Four bosons on a ring with two barriers

Four bosons (ħ = m = 1) move in the continuum on a ring of circumference 4, with −2 ≤ x ≤ 2, in the potential v(x) = χ[−1.5, −0.5] + 0.5χ[0.5, 1.5], where χ is 1 on its interval and 0 elsewhere. They have the softened dipolar repulsion w(r) = 1/(r² + 0.5625)^(3/2) along the chord r = (4/π)|sin(πΔx/4)|. E is the lowest level without flux. What does a flux Φ of half a quantum do?

Bounds, including those on w and one-particle levels, are rounded outwards (lower ones down, upper ones up). Tabulated gaps come from the printed numbers.

The lowest one-particle levels are:
Φ | orbital | free wavenumber | energy to first order in v | certified at least
0 | 1 | 0 | 0 + 0.375 | 0.336
0 | 2, 3 | ±(1/2)π | 1.234 + 0.375 ± 0.239 | 1.362, 1.848
0 | 4, 5 | ±π | 4.935 + 0.375 ± 0 | 5.300, 5.336
½ | 1, 2 | ±(1/4)π | 0.308 + 0.375 ± 0.113 | 0.558, 0.735
Dropping w gives E ≥ 4 × 0.336 = 1.344, and w ≥ w(4/π) ≥ 0.309 for each of six pairs raises that to 3.198.

A preliminary trial state gives E ≤ 6.44. Bazley's inequality w ≥ P[P(w + c)⁻¹P]⁻¹P − c holds for any projection P and shift c > 0. If P keeps the orbital products with energy under the cutoff 6.44 + 6c, all others stay at or above 6.44, and a finite matrix gives the bound. Projected singly, the pairs in the orbitals (1,1,1,1), even or odd under exchange, would trade means for harmonic means:
pair | number | ⟨w⟩ | 1/⟨1/(w + 0.7)⟩ − 0.7
(1,1) even | 6 | 0.949 | 0.727
First order is about 1.344 + 6 × 0.949 ≈ 7.038. The cutoff 10.64 keeps 33 states and gives 6.334. The best trial state's main configurations in the first eight orbitals have these uncertified weights.
orbitals | energy | in that matrix's lowest state | in the best trial state
(1,1,1,1) | 4 × 0.336 = 1.344 | 0.8861 | 0.8679
(1,1,2,2) | 2 × 0.336 + 2 × 1.362 = 3.396 | 0.0600 | 0.0682
(1,1,3,3) | 2 × 0.336 + 2 × 1.848 = 4.368 | 0.0270 | 0.0324
(1,1,1,3) | 3 × 0.336 + 1.848 = 2.856 | 0.0200 | 0.0205
(2,2,2,2) | 4 × 1.362 = 5.448 | 0.0022 | 0.0026
(1,2,3,4) | 0.336 + 1.362 + 1.848 + 5.300 = 8.846 | 0.0013 | 0.0019
(1,2,2,5) | 0.336 + 2 × 1.362 + 5.336 = 8.396 | 0.0010 | 0.0014
all others | – | 0.0024 | 0.0051

Rayleigh–Ritz gives upper bounds, and gaps are relative to w's effect, 5.09.
c | cutoff | states | lower | upper | gap | time
0.7 | 10.64 | 33 | 6.33 | 6.46 | 2.6% | 30 ms
2 | 18.44 | 91 | 6.422 | 6.434 | 0.24% | 30 ms
5 | 36.44 | 308 | 6.43076 | 6.43124 | 0.0094% | 70 ms
10 | 66.44 | 894 | 6.431127 | 6.431172 | 0.00088% | 0.34 s
So 6.431127 ≤ E ≤ 6.431172. Even without w, the enclosures of the orbital energies would leave a gap of 3.5×10⁻⁵. The trial state has ⟨Σw⟩ ≈ 4.74 and largest natural occupations 3.758, 0.154, 0.081, 0.004.

The same method encloses the other state.
state | bound without w | main orbitals and weight | lower | upper | minus E
lowest level at Φ = ½ | 2.232 | (1,1,2,2), 44% | 7.562993 | 7.563039 | [1.131821, 1.131912]
The flux raises the ground state by between 1.131821 and 1.131912.

Other repulsions give:
w | ground state at Φ = 0 | at Φ = ½ | shift
0.1/(r² + 0.5625)^(3/2) | [1.90655, 1.90659] | [2.87586, 2.87590] | [0.96927, 0.96935]
0.25/(r² + 0.5625)^(3/2) | [2.71276, 2.71282] | [3.75878, 3.75883] | [1.04596, 1.04607]
0.5/(r² + 0.5625)^(3/2) | [3.99715, 3.99722] | [5.09806, 5.09814] | [1.10084, 1.10099]
1.5/(r² + 0.5625)^(3/2) | [8.75653, 8.75667] | [9.90060, 9.90075] | [1.14393, 1.14422]